Building Bazley's bound for ¹Ag, ³B₃u and ¹B₃u in He₂H₃⁵⁺ (centred square, R = 2.5 bohr)

Two electrons move in the continuum around fixed nuclei: He(1), H(2), He(2) and H(3) go round a square, at a distance R from H(1) at its centre, where R = 2.5. In atomic units Ĥ = h₁ + h₂ + 1/r₁₂, with h = −∇²/2 − 1/r_H(1) − 2/r_He(1) − 1/r_H(2) − 2/r_He(2) − 1/r_H(3). Energies omit the nuclear repulsion, 2·1/2.5 + 2·2/2.5 + 4·2/3.5355 + 1/5 + 4/5 ≈ 5.663. The point group is D2h, with H(1) at (0, 0, 0), He(1) at (2.50, 0, 0) and H(2) at (0, 2.50, 0) and the others placed by symmetry. In each of the sectors ¹Ag (totally symmetric), ³B₃u (transforming like x) and ¹B₃u, the levels are E₀ ≤ E₁ ≤ …, with each multiplet counted once. Which configurations carry the lower bound on E₀?

Bounds are rounded outwards (lower ones down, upper ones up), and M's diagonal is rounded up with a margin. Gaps and percentages come from the printed numbers.

The states of h below −1.06 are counted by the eigenvalues above 1 of its Birman–Schwinger kernel. Expanding that in 1925 Sturmians, with a bound on the rest, shows that eigenvalue number 28 is at most 0.986, so there are only 27: 7×ag + 5×b₃u + 4×b₂u + 4×b₁u + 3×b₁g + 2×b₂g + b₃g + au. Gaussian orbitals |i⟩ approximate those, and b₂g + b₂u + ag + b₁g more allow for correlation. Bounds on their residuals prove h ≥ Σ eᵢ|i⟩⟨i| − 1.06(1 − P), where P projects on all 31. These are the main ones used below, with their radius about the centre of charge, their mean inverse distance from each kind of centre (which shows where they sit) and their e:

orbital | √⟨r²⟩ | ⟨1/r_H(1)⟩ | ⟨1/r_He(1)⟩ | ⟨1/r_H(2)⟩ | e
1ag | 2.49 | 0.46 | 1.04 | 0.30 | −3.406
1b₃u | 2.55 | 0.42 | 1.09 | 0.29 | −3.386
2ag | 1.59 | 1.11 | 0.48 | 0.41 | −2.770
3ag | 2.7 | 0.56 | 0.30 | 0.66 | −2.056
2b₃u | 2.3 | 0.58 | 0.52 | 0.35 | −1.911
4ag | 3.2 | 0.40 | 0.34 | 0.32 | −1.586
3b₃u | 3.8 | 0.31 | 0.38 | 0.26 | −1.550
5ag | 3.9 | 0.41 | 0.38 | 0.25 | −1.438
6ag | 3.2 | 0.39 | 0.41 | 0.32 | −1.269

Without repulsion a configuration has its bare energy, the sum of its e. A state with an electron outside P is only known to lie above −3.406 − 1.06 = −4.466, a ceiling on every bound from these orbitals. Bazley's projection restores part of the repulsion: by Cauchy–Schwarz, 1/r₁₂ is at least the operator that is (Q r₁₂ Q)⁻¹ on a set Q of configurations and 0 elsewhere, so that replacement lowers every level. A bound is set either by an eigenvalue of the matrix inside Q or by something left outside. Q starts from the lowest configuration. Each later step adds the lowest one outside if that holds the bound down, and otherwise the one that gains most at that step. The first few give a certificate: with their bare energies D on a diagonal and a rounded matrix M ≥ Q r₁₂ Q, completing squares in D + M⁻¹ − x leaves as many negative ones as there are eigenvalues below x. That is done with the exact M⁻¹ and shown rounded, without terms under 0.0005, and rounding M and x can leave it a little below the table's row for the same configurations. The conclusions use each table's last row, and not these short certificates.

¹Ag has 8·9/2 (ag⊗ag) + 5·6/2 (b₃u⊗b₃u) + 5·6/2 (b₂u⊗b₂u) + 4·5/2 (b₁u⊗b₁u) + 4·5/2 (b₁g⊗b₁g) + 3·4/2 (b₂g⊗b₂g) + 1·2/2 (b₃g⊗b₃g) + 1·2/2 (au⊗au) = 94 configurations. From above, 128 correlated Gaussians give −6.5694, which leaves 0.2426 to recover from bare (1ag)².

added to Q | its bare energy | bound set by | E₀ ≥ | recovered
(1ag)² | −3.406 − 3.406 = −6.812 | (1b₃u)² | −6.772 | 16.5%
(1b₃u)² | −3.386 − 3.386 = −6.772 | Q's matrix | −6.584 | 94.0%
1ag 2ag | −3.406 − 2.770 = −6.176 | Q's matrix | −6.582 | 94.8%
1b₃u 2b₃u | −3.386 − 1.911 = −5.297 | Q's matrix | −6.581 | 95.2%
1b₃u 3b₃u | −3.386 − 1.550 = −4.936 | Q's matrix | −6.581 | 95.2%
1ag 5ag | −3.406 − 1.438 = −4.844 | Q's matrix | −6.581 | 95.2%
1ag 3ag | −3.406 − 2.056 = −5.462 | Q's matrix | −6.580 | 95.6%
all 94 |  | Q's matrix | −6.580 | 95.6%

For the first three, with x = −6.583:

rows of M | rows of M⁻¹, to four decimals | diagonal of D + M⁻¹ − x
2.97  −1.81  0.15 | 0.5383  0.3352  0.0522 | 0.3093
−1.81  3.01  −0.66 | 0.3352  0.5598  0.1187 | 0.3708
0.15  −0.66  2.69 | 0.0522  0.1187  0.3979 | 0.8049

The quadratic form is about 0.805(v₃ + 0.065v₁ + 0.147v₂)² + 0.353(v₂ + 0.927v₁)² + 0.0024v₁². Outside Q nothing is below (2ag)² at −5.540, so E₀ ≥ −6.583, against the table's −6.582. Ignoring everything outside Q, (1ag)² alone, with its own ⟨r₁₂⟩, would give the false −6.812 + 1/2.963 ≈ −6.475. Using only M's diagonal would give −6.475, which is 0.0944 above the upper bound.

³B₃u has 8·5 (ag⊗b₃u) + 5·4 (b₂u⊗b₁g) + 4·3 (b₁u⊗b₂g) + 1·1 (b₃g⊗au) = 73 configurations. From above, 128 correlated Gaussians give −6.5689, which leaves 0.2231 to recover from bare 1ag 1b₃u.

added to Q | its bare energy | bound set by | E₀ ≥ | recovered
1ag 1b₃u | −3.406 − 3.386 = −6.792 | Q's matrix | −6.584 | 93.2%
1b₃u 2ag | −3.386 − 2.770 = −6.156 | Q's matrix | −6.581 | 94.6%
1ag 2b₃u | −3.406 − 1.911 = −5.317 | Q's matrix | −6.581 | 94.6%
1ag 3b₃u | −3.406 − 1.550 = −4.956 | Q's matrix | −6.580 | 95.0%
1b₃u 3ag | −3.386 − 2.056 = −5.442 | Q's matrix | −6.580 | 95.0%
1b₃u 5ag | −3.386 − 1.438 = −4.824 | Q's matrix | −6.580 | 95.0%
1b₃u 6ag | −3.386 − 1.269 = −4.655 | Q's matrix | −6.580 | 95.0%
all 73 |  | Q's matrix | −6.579 | 95.5%

For the first three, with x = −6.582:

rows of M | rows of M⁻¹, to four decimals | diagonal of D + M⁻¹ − x
4.81  −0.56  0.31 | 0.2132  0.0375  −0.0138 | 0.0032
−0.56  2.95  −0.63 | 0.0375  0.3611  0.0701 | 0.7871
0.31  −0.63  3.08 | −0.0138  0.0701  0.3404 | 1.6054

The quadratic form is about 1.605(v₃ − 0.009v₁ + 0.044v₂)² + 0.784(v₂ + 0.049v₁)² + 0.0012v₁². Outside Q nothing is below 1b₃u 3ag at −5.442, so E₀ ≥ −6.582, against the table's −6.581.

¹B₃u has 8·5 (ag⊗b₃u) + 5·4 (b₂u⊗b₁g) + 4·3 (b₁u⊗b₂g) + 1·1 (b₃g⊗au) = 73 configurations. From above, 128 correlated Gaussians give −5.8948, which leaves 0.8972 to recover from bare 1ag 1b₃u.

added to Q | its bare energy | bound set by | E₀ ≥ | recovered
1ag 1b₃u | −3.406 − 3.386 = −6.792 | 1b₃u 2ag | −6.156 | 70.9%
1b₃u 2ag | −3.386 − 2.770 = −6.156 | Q's matrix | −5.975 | 91.1%
1ag 3b₃u | −3.406 − 1.550 = −4.956 | Q's matrix | −5.971 | 91.5%
1b₃u 4ag | −3.386 − 1.586 = −4.972 | Q's matrix | −5.967 | 92.0%
2ag 2b₃u | −2.770 − 1.911 = −4.681 | Q's matrix | −5.964 | 92.3%
1b₃u 5ag | −3.386 − 1.438 = −4.824 | Q's matrix | −5.962 | 92.5%
1b₃u 3ag | −3.386 − 2.056 = −5.442 | Q's matrix | −5.961 | 92.6%
all 73 |  | Q's matrix | −5.947 | 94.2%

For the first three, with x = −5.972:

rows of M | rows of M⁻¹, to four decimals | diagonal of D + M⁻¹ − x
1.174  −0.376  −0.194 | 0.8979  0.1239  0.0392 | 0.0779
−0.376  2.691  0.110 | 0.1239  0.3891  −0.0046 | 0.2051
−0.194  0.110  4.092 | 0.0392  −0.0046  0.2464 | 1.2624

The quadratic form is about 1.262(v₃ + 0.031v₁ − 0.004v₂)² + 0.205(v₂ + 0.605v₁)² + 0.0017v₁². Outside Q nothing is below 1b₃u 3ag at −5.442, so E₀ ≥ −5.972, against the table's −5.971.

Taking out of the full Q every configuration with an orbital of one symmetry lowers the bounds by:

orbitals | ¹Ag | ³B₃u | ¹B₃u
ag | 0.232 (to bare (1ag)²) | 0.213 (to bare 1ag 1b₃u) | 0.845 (to bare 1ag 1b₃u)
b₃u | 0.192 (to bare (1b₃u)²) | 0.213 (to bare 1ag 1b₃u) | 0.845 (to bare 1ag 1b₃u)
b₂u | under 0.001 | under 0.001 | 0.005
b₁g | under 0.001 | under 0.001 | 0.005
b₁u | under 0.001 | under 0.001 | 0.003
b₂g | under 0.001 | under 0.001 | 0.003
b₃g | under 0.001 | under 0.001 | under 0.001
au | under 0.001 | under 0.001 | under 0.001

The full bounds took 42 s. In the vector that attains each (uncertified), the slack comes from the projected repulsion and from replacing h by e. Those two parts reach from the unrounded bound up to that vector's own true energy, and so need not add up to the gap to the Gaussians' upper bound. That gap is also given relative to the ionization energy (the ion's ground energy, from a separate trial function, less this level's upper bound: −3.401 + 6.569 = 3.168 for ¹Ag, −3.401 + 6.568 = 3.167 for ³B₃u, −3.401 + 5.894 = 2.493 for ¹B₃u).

sector | leading weights | true − projected repulsion | ⟨h₁ + h₂⟩ − bare | gap
¹Ag | (1ag)² 0.530, (1b₃u)² 0.466, 1ag 2ag 0.0026 | 0.2128 − 0.2119 = 0.0009 | 0.0093 | 0.0106 (0.33%)
³B₃u | 1ag 1b₃u 0.997, 1b₃u 2ag 0.0025 | 0.2120 − 0.2111 = 0.0009 | 0.0093 | 0.0101 (0.32%)
¹B₃u | 1ag 1b₃u 0.679, 1b₃u 2ag 0.314, 1ag 3b₃u 0.0016 | 0.7157 − 0.6337 = 0.0820 | 0.0067 | 0.0522 (2.1%)